Interstitial ordering on the pyrochlore lattice, with a hard core, V₂, V₃, V₃′ and V₄

The infinite pyrochlore lattice has sites (0,0,0), (1,1,0), (1,0,1), (0,1,1), repeated with periods (2,2,0), (2,0,2) and (0,2,2), with metric R² = x² + y² + z². Each site has an occupation n = 0 or 1, and H = Σ V nᵢnⱼ, counting each pair once, with couplings labelled by symmetry class. No two particles may form a pair of class 1. The particles model guest atoms in the octahedral sites of a spinel framework, ignoring any lower symmetry of the host.

class | R² | example | pairs per site
1 | 2 | (0,0,0) to (1,1,0) | 3
2 | 6 | (0,0,0) to (2,−1,1) | 6
3 | 8 | (0,0,0) to (−2,2,0), no site at its midpoint | 3
3′ | 8 | (0,0,0) to (2,2,0), a site at its midpoint | 3
4 | 10 | (0,0,0) to (−3,1,0) | 6

Bound the least energy per site E₀ at each filling θ from 0 to close packing, for (V₂, V₃, V₃′, V₄) = (20, 10, −2, 11), (6, 2, −2, 5) and (5, 4, 1, 3).

With spatial averages θ = ⟨n⟩ and P = ⟨nᵢnⱼ⟩, the energy per site is E = 6V₂P₂ + 3V₃P₃ + 3V₃′P₃′ + 6V₄P₄. An inequality that holds in every state of a small cluster can be averaged over all the cluster's symmetry images. That makes it a linear constraint on these moments in any configuration, periodic or not. Below, a, b, c, … are the values on a cluster's sites, in order, and brackets give the classes of their pairs. Coexisting domains of two structures attain the chord between their points (θ, E). Kanamori's method proves a chord to be E₀ by writing E minus the chord as a sum of nonnegative terms.

For (20, 10, −2, 11), E = 120P₂ + 30P₃ − 6P₃′ + 66P₄. A search of periodic cells suggests these structures, with moments (θ, P₂, P₃, P₃′, P₄):
I: the empty lattice; (0, 0, 0, 0, 0); E = 0
II: particles only where 5x + 3y + z ≡ 2 mod 12 (12-site cell); (1/12, 0, 0, 1/36, 0); E = −1/6
III: particles only at (0,0,0), with periods (2,0,2), (0,2,2), (2,2,−4) (8-site cell); (1/8, 0, 1/24, 1/12, 0); E = 3/4
IV: particles only where 5x + 3y + z ≡ 2, 6 mod 12 (12-site cell); (1/6, 0, 1/12, 1/9, 0); E = 11/6
V: particles only where x − y − z ≡ 2 mod 4 (4-site cell); (1/4, 0, 1/4, 1/4, 0); E = 6

On the regular tetrahedron a (0,0,0), b (2,2,0), c (2,0,2), d (0,2,2) [bc, bd, cd in class 3; ab, ac, ad in 3′], the integer N = b+c+d−a has ⟨N⟩ = 2θ and ⟨N²⟩ = 4θ + 6P₃ − 6P₃′, so N(N−1) ≥ 0 gives L₁ = θ + 3P₃ − 3P₃′ ≥ 0.
Chord I–II is exact, as E + 2θ = 2L₁ + 120P₂ + 24P₃ + 66P₄ ≥ 0.
On the 12-site cluster a (1,1,0), b (2,2,0), c (1,0,1), d (0,1,1), e (3,2,1), f (2,3,1), g (2,0,2), k (3,1,2), l (0,2,2), m (1,3,2), o (2,1,3), p (1,2,3), add these lines, whose means follow the arrows:
  −(a + b + c + d + e + f + g + k + l + m + o + p) → −12θ
  ae + af + ag + al + bc + bd + bk + bm + ck + cl + co + dg + dm + dp + eg + em + eo + fk + fl + fp + gp + kp + lo + mo → 24P₂
  ak + am + bg + bl + ce + cp + df + do + ep + fo + gl + km → 12P₃
  ao + ap + bo + bp + cf + cm + de + dk + el + fg + gm + kl → 12P₄
Over 163 allowed states the least sum is −1, so L₂ = 1 − 12θ + 24P₂ + 12P₃ + 12P₄ ≥ 0.
Chord II–III is exact, as E − (22θ − 2) = 2L₁ + 2L₂ + 72P₂ + 42P₄ ≥ 0.
On a (0,0,0), b (1,1,0), c (2,2,0), d (1,0,1), e (0,1,1), f (3,2,1), g (2,3,1), k (2,0,2), l (3,1,2), m (0,2,2), o (1,3,2), p (2,1,3), r (1,2,3), add:
  2a − (b + c + d + e + f + g + k + l + m + o + p + r) → −10θ
  bf + bg + bk + bm + cd + ce + cl + co + dl + dm + dp + ek + eo + er + fk + fo + fp + gl + gm + gr + kr + lr + mp + op → 24P₂
  bl + bo + ck + cm + df + dr + eg + ep + fr + gp + km + lo → 12P₃
  −(ac + ak + am) → −3P₃′
  bp + br + cp + cr + dg + do + ef + el + fm + gk + ko + lm → 12P₄
Over 215 allowed states the least sum is −1, so L₃ = 1 − 10θ + 24P₂ + 12P₃ − 3P₃′ + 12P₄ ≥ 0.
Chord III–IV is exact, as E − (26θ − 5/2) = (1/2)L₂ + 2L₃ + 60P₂ + 36P₄ ≥ 0.
On a (1,1,0), b (2,2,0), c (1,0,1), d (0,1,1), e (3,2,1), f (2,3,1), g (2,0,2), k (3,1,2), add:
  −(a + b + c + d + e + f + g + k) → −8θ
  ae + af + ag + bc + bd + bk + ck + dg + eg + fk → 10P₂
  ak + bg + ce + df → 4P₃
  cf + de + dk + fg → 4P₄
Over 37 allowed states the least sum is −1, so L₄ = 1 − 8θ + 10P₂ + 4P₃ + 4P₄ ≥ 0.
On a (1,1,0), b (2,2,0), c (1,0,1), d (0,1,1), e (3,2,1), f (2,3,1), g (2,0,2), k (3,1,2), l (2,1,3), m (0,3,3), add:
  2m − (a + b + c + d + e + f + g + k + l) → −7θ
  ae + af + ag + bc + bd + bk + ck + cl + dg + eg + el + fk → 12P₂
  ak + bg + ce + df + dl + fl → 6P₃
  −(dm + fm + lm) → −3P₃′
  al + bl + cf + de + dk + fg → 6P₄
Over 104 allowed states the least sum is −1, so L₅ = 1 − 7θ + 12P₂ + 6P₃ − 3P₃′ + 6P₄ ≥ 0.
Chord IV–V is exact, as E − (50θ − 13/2) = (9/2)L₄ + 2L₅ + 51P₂ + 36P₄ ≥ 0.
On the regular tetrahedron a (0,0,0), b (1,1,0), c (1,0,1), d (0,1,1) [all pairs excluded], only one particle fits, so L₆ = 1 − 4θ ≥ 0.
Also 1/4 − θ = (1/4)L₆, so V is close-packed.

So at chemical potential μ the ground state has θ = 1/12 for −2 < μ < 22, θ = 1/8 for 22 < μ < 26 and θ = 1/6 for 26 < μ < 50. A linear program at fixed θ also bounds E₀, starting from the range that the one-site moment leaves each term alone (Fréchet's inequalities). The table gives its bound at the θ of II, III, IV and V as larger clusters are admitted, and the worst gap there, relative to |E| = 6 of V.

θ | 1/12 | 1/8 | 1/6 | 1/4 | gap
each term alone (Fréchet) | −1/2 | −3/4 | −1 | −3/2 | 125%
plus L on ≤ 4 sites | −1/6 | −1/4 | −1/3 | −1/2 | 108%
plus L on ≤ 8 sites | −1/6 | −1/4 | 5/3 | 6 | 17%
plus L on ≤ 10 sites | −1/6 | −1/4 | 11/6 | 6 | 17%
plus L on ≤ 12 sites | −1/6 | 3/4 | 11/6 | 6 | 0
plus L on ≤ 13 sites | −1/6 | 3/4 | 11/6 | 6 | 0

For (6, 2, −2, 5), E = 36P₂ + 6P₃ − 6P₃′ + 30P₄. The candidates are:
I: θ = 0, E = 0
III: θ = 1/8, E = −1/4
V: θ = 1/4, E = 0

Chord I–III is exact, as E + 2θ = 2L₁ + 36P₂ + 30P₄ ≥ 0.
On a (0,0,0), b (1,1,0), c (2,2,0), d (3,3,0), e (1,0,1), f (0,1,1), g (3,2,1), k (2,3,1), l (2,0,2), m (3,1,2), o (0,2,2), p (1,3,2), r (3,0,3), s (2,1,3), t (1,2,3), u (0,3,3), add:
  2(a + d + r + u) − (b + c + e + f + g + k + l + m + o + p + s + t) → −4θ
  bg + bk + bl + bo + ce + cf + cm + cp + em + eo + es + fl + fp + ft + gl + gp + gs + km + ko + kt + lt + mt + os + ps → 24P₂
  bm + bp + cl + co + eg + et + fk + fs + gt + ks + lo + mp → 12P₃
  −(ac + al + ao + bd + dm + dp + er + fu + gr + ku + rt + su) → −12P₃′
  bs + bt + cs + ct + ek + ep + fg + fm + go + kl + lp + mo → 12P₄
Over 478 allowed states the least sum is −1, so L₇ = 1 − 4θ + 24P₂ + 12P₃ − 12P₃′ + 12P₄ ≥ 0.
Chord III–V is exact, as E − (2θ − 1/2) = (1/2)L₇ + 24P₂ + 24P₄ ≥ 0.
So θ = 1/8 for −2 < μ < 2.

For (5, 4, 1, 3), E = 30P₂ + 12P₃ + 3P₃′ + 18P₄. The candidates are:
I: θ = 0, E = 0
VI: particles only where 3x − z ≡ 0 mod 12 (24-site cell); (1/12, 0, 0, 0, 0); E = 0
VII: particles only where 3x + z ≡ 1 mod 8 (16-site cell); (1/8, 0, 1/24, 0, 0); E = 1/2
VIII: particles only where 3x − z ≡ 0, 4 mod 12 (24-site cell); (1/6, 1/36, 1/36, 1/36, 0); E = 5/4
V: θ = 1/4, E = 15/4

Chord I–VI is exact, as E = 30P₂ + 12P₃ + 3P₃′ + 18P₄ ≥ 0.
Chord VI–VII is exact, as E − (12θ − 1) = L₂ + 6P₂ + 3P₃′ + 6P₄ ≥ 0.
On a (3,0,−1), b (2,1,−1), c (3,−1,0), d (0,0,0), e (4,0,0), f (1,1,0), g (2,2,0), k (2,−1,1), l (1,0,1), m (0,1,1), o (4,1,1), p (3,2,1), r (2,0,2), s (3,1,2), add:
  −(a + c + d + e + m + o + p + s) − 2(b + f + g + k + l + r) → −20θ
  2(bl + fk + fr + gl) + af + ag + ak + ao + bc + bd + be + bp + cl + co + cr + dk + ek + ep + es + fp + gm + go + gs + ks + ls + mr + or + pr → 32P₂
  2(bk + gr) + al + bo + cf + eg + er + fs + ko + lp → 12P₃
  bm + dg + dr + km → 4P₃′
  2(br + gk) + ad + ar + bs + cd + cg + ef + el + fo + kp + lo + mp + ms → 16P₄
Over 341 allowed states the least sum is −2, so L₈ = 1 − 10θ + 16P₂ + 6P₃ + 2P₃′ + 8P₄ ≥ 0.
Chord VII–VIII is exact, as E − (18θ − 7/4) = (1/4)L₂ + (3/2)L₈ + 3P₄ ≥ 0.
On the sites of L₂, add:
  −2(a + b + c + d + e + f + g + k + l + m + o + p) → −24θ
  ae + af + ag + al + bc + bd + bk + bm + ck + cl + co + dg + dm + dp + eg + em + eo + fk + fl + fp + gp + kp + lo + mo → 24P₂
  ak + am + bg + bl + ce + cp + df + do + ep + fo + gl + km → 12P₃
  ao + ap + bo + bp + cf + cm + de + dk + el + fg + gm + kl → 12P₄
Over 163 allowed states the least sum is −3, so L₉ = 1 − 8θ + 8P₂ + 4P₃ + 4P₄ ≥ 0.
On a (3,0,−1), b (2,1,−1), c (1,2,−1), d (3,−1,0), e (0,0,0), f (4,0,0), g (1,1,0), k (2,2,0), l (2,−1,1), m (1,0,1), o (0,1,1), p (4,1,1), r (3,2,1), s (1,−1,2), t (2,0,2), u (3,1,2), add:
  −2(f + p) − 3(e + o) − 4(a + b + d + g + k + l + m + r + t + u) → −50θ
  2(ag + ak + al + ap + bd + be + bm + br + dm + dp + dt + el + fr + fu + gl + gr + gt + km + ko + ku + lu + mu + ot + rt) + bf + ce + co + es + fl + kp + os + pt → 56P₂
  2(am + ar + bl + dg + du + gu + kt + mr) + bp + fk + ft + lp → 20P₃
  2(bo + ek + et + lo) → 8P₃′
  2(ae + at + au + bt + bu + de + dk + dr + kl + lr + or + ou) + fg + fm + gp + mp → 28P₄
  ao + do + er + eu − (cf + cp + fs + ps) → 0, in a further class 5, with R² = 14
Over 638 allowed states the least sum is −6, so L₁₀ = 3 − 25θ + 28P₂ + 10P₃ + 4P₃′ + 14P₄ ≥ 0.
On a cluster of 18 sites, optimized weights (not listed), checked on all 1,840 allowed states, give L₁₁ = 27 − 210θ + 204P₂ + 76P₃ + 26P₃′ + 128P₄ ≥ 0.
Chord VIII–V is not proved: E − (30θ − 129/34) = (15/17)L₉ + (3/17)L₁₀ + (3/34)L₁₁ + (12/17)P₄ ≥ 0 falls 3/68 short, at moments (19/102, 0, 25/204, 11/102, 0) for which no structure was found.
So θ = 1/12 for 0 < μ < 12 and θ = 1/8 for 12 < μ < 18. This leaves out the structures next to an unproved chord. At θ = 1/4 the linear program's bound, with Fréchet's inequalities always kept, drops from 15/4 to 421/116 without L₉ and 57/16 without L₁₁. No other single L matters there.

The searches whose results were kept took 1 s, with candidate clusters and inequalities already listed.